Delsarte–Yudin bounds for 30 axes on ℝP² with the Yukawa repulsion exp(−8r)/r

N = 30 undirected axes in ℝ³ act as classical particles. Two at an angle θ have the distance r = sin θ. The energy E sums exp(−8r)/r over all 435 pairs, and E₀ is its minimum.

Bounds are rounded outwards (lower ones down, upper ones up). Gaps come from the printed bounds, and shares of the gap are rounded so that they add up.

Write exp(−8r)/r as f(t), with t = cos²θ. The zonal polynomials of ℝP² are P₁ = (3t − 1)/2, P₂ = (35t² − 30t + 3)/8, P₃ = (231t³ − 315t² + 105t − 5)/16, P₄ = (6435t⁴ − 12012t³ + 6930t² − 1260t + 35)/128, P₅ = (46189t⁵ − 109395t⁴ + 90090t³ − 30030t² + 3465t − 63)/256, P₆ = (676039t⁶ − 1939938t⁵ + 2078505t⁴ − 1021020t³ + 225225t² − 18018t + 231)/1024, … By the addition theorem, each structure factor S_k = 1 + (1/15) Σ_pairs P_k(t) is a sum of squares. For h = Σ c_k P_k,
E = 450 c₀ − 15 h(1) + Σ_pairs (f − h) + 15 Σ_(k≥1) c_k S_k,
so E₀ ≥ 450 c₀ − 15 h(1) if h ≤ f and c₁, c₂, … ≥ 0.

Where should h touch f? The uniform moments are ⟨t^j⟩ = 1/3, 1/5, 1/7, 1/9, 1/11, 1/13, 1/15, … If S₁ to S_m vanished, a particle's 29 partners would have Σ t^j = 30⟨t^j⟩ − 1 = 9, 5, 23/7, 7/3, 19/11, 17/13, 1, … up to j = m. Rule m, the Gauss or Radau quadrature for these sums, puts w partners at each root t of a polynomial. As f's derivatives are nonnegative, its Hermite interpolant there is an h ≤ f. Each has c_k ≥ 0, and proves E₀ ≥ 15 Σ w f. The last column is the rule's own 1 + Σ w P_(m+1)(t), which no real configuration can make negative. All entries are calculated from the unrounded t and w.
m | polynomial | t (w) | f(t) | lower bound | S_(m+1)
1 | 29t − 9 | 9/29 (29) | 0.001568 | 0.68 | −9.7
2 | t(9t − 5) | 0 (12.8), 5/9 (16.2) | 0.0003355, 0.007242 | 1.82 | −7.3
3 | 14t² − 11t + 1 | 0.105 (18.66), 0.681 (10.34) | 0.0005458, 0.01928 | 3.14 | −5.5
4 | t(21t² − 21t + 4) | 0 (8), 0.256 (13.57), 0.744 (7.43) | 0.0003355, 0.001168, 0.03450 | 4.121 | −3.6
5 | 231t³ − 273t² + 77t − 3 | 0.046 (12.69), 0.364 (10.24), 0.772 (6.07) | 0.0004142, 0.002125, 0.04576 | 4.574 | −0.97
6 | t(1287t³ − 1617t² + 525t − 35) | 0 (4.18), 0.090 (9.81), 0.391 (9.16), 0.776 (5.85) | 0.0003355, 0.0005075, 0.002491, 0.04780 | 4.6319 | 4.5
At m = 7, 429t⁴ − 462t² + 168t − 7 has a root outside (0, 1). Rule 6 has S₈ = 3.6, S₉ = −3.9, S₁₀ = 2.5, S₁₁ = −0.52, S₁₂ = 1.6.

For an explicit h of degree 5, round the nodes to 0.05, 0.05, 0.36, 0.36, 0.77, 0.77 (doubled where h is tangent). Calculated unrounded and shown to 5 decimals, f's divided differences are
order 0: 0.00042, 0.00042, 0.00208, 0.00208, 0.04497, 0.04497
order 1: 0.00195, 0.00534, 0.01201, 0.10461, 0.4728
order 2: 0.01093, 0.02151, 0.22586, 0.89804
order 3: 0.03411, 0.28382, 1.63946
order 4: 0.34682, 1.88282
order 5: 2.13333
h = 0.00042 + 0.00195(t − 0.05) + 0.01093(t − 0.05)² + 0.03411(t − 0.05)²(t − 0.36) + 0.34682(t − 0.05)²(t − 0.36)² + 2.13333(t − 0.05)²(t − 0.36)²(t − 0.77)
= −0.0001 + 0.02199t − 0.30073t² + 1.53212t³ − 3.04518t⁴ + 2.13333t⁵
= 0.02154 + 0.08794 P₁ + 0.10273 P₂ + 0.07746 P₃ + 0.03993 P₄ + 0.01182 P₅.
Here f − h = (t − 0.05)²(t − 0.36)²(t − 0.77)² f⁽⁶⁾(ξ)/720 ≥ 0, h(1) = 0.3414 and E₀ ≥ 4.57.

Rule 6 violates S₉ ≥ 0. Linear programs go further, with h ≤ f proved in interval arithmetic.
degree | k > 6 held at S_k ≈ 0 | nearest shells t (w) with w ≥ 0.01, uncertified | lower bound | next S_k ≤ −0.002 (k ≤ 22) | seconds
9 | 9 | 0.157 (5.37), 0.403 (8.4), 0.777 (5.8) | 4.6403 | S₁₀ = −2.5 | 0.06
10 | 9, 10 | 0.271 (4.83), 0.429 (6.22), 0.777 (5.74) | 4.6483 | S₁₁ = −1.2 | 0.06
11 | 9, 10, 11 | 0.322 (6.3), 0.458 (4.03), 0.778 (5.7) | 4.6519 | S₂₁ = −1.5 | 0.07
21 | 9, 10, 11, 17, 18, 21 | 0.33 (5.73), 0.461 (3.82), 0.778 (5.7) | 4.6521 | – | 0.1

The best of 1000 numerical descents has, numerically, the point group Th, 4 kinds of site (12 + 6 + 6 + 6) and the Delaunay coordinations 5 (×6), 6 (×24), with t from 0.001 to 0.810. Its verified energy gives 4.6521 ≤ E₀ ≤ 4.7240. Relative to the upper bound, the gap is 86% at degree 1, 61% at 2, 34% at 3, 13% at 4, 3.2% at 5, 1.9% at 6, 1.8% at 9, 1.6% at 10, 1.5% at 11 and 1.5% at 21.

Of the remaining gap of 0.0719, Σ (f − h) supplies 42.8% (all shares are uncertified, and from unrounded values). Here the trial's pairs are assigned to the relaxed optimum's nearest shell in t:
r | partners, relaxed | partners, trial | share of gap
0.471 | 5.70 | 5.8 | 41.9%
0.734 | 3.82 | 4.2 | 0.6%
0.819 | 5.73 | 3.6 | 0.1%
0.843 | 0.74 | 2.8 | 0.1%
0.950 | 4.83 | 2.8 | under 0.1%
0.977 | 3.63 | 6.8 | under 0.1%
0.992 | 4.54 | 3 | 0.1%
The S_k supply 57.2%, with 3.3% from those that the next table leaves out. Forbidding P_k at degree 21 adds the last column to the relative gap. A 0 means zero within the solvers' tolerance.
k | c_k | relaxed S_k | trial S_k | share of gap | loss
1 | 0.101 | 0 | 0 | 0% | 94%
2 | 0.120 | 0 | 0.0029 | 7.3% | 79%
4 | 0.0569 | 0 | 0.0018 | 2.1% | 26%
5 | 0.0241 | 0 | 0.040 | 20.2% | 9.7%
6 | 0.00590 | 0 | 0.16 | 20.0% | 0.85%
7 | 0 | 5.2 | 4.9 | 0% | 0
8 | 0 | 0.96 | 0.76 | 0% | 0
9 | 0.000834 | 0 | 0.25 | 4.3% | 0.28%

No slack term can exceed the gap, so a ground state has every r ≥ 0.31 (by interval bounds on the last f − h; the trial's least is 0.436) and S₁ ≤ 0.0719/(15c₁) ≤ 0.048.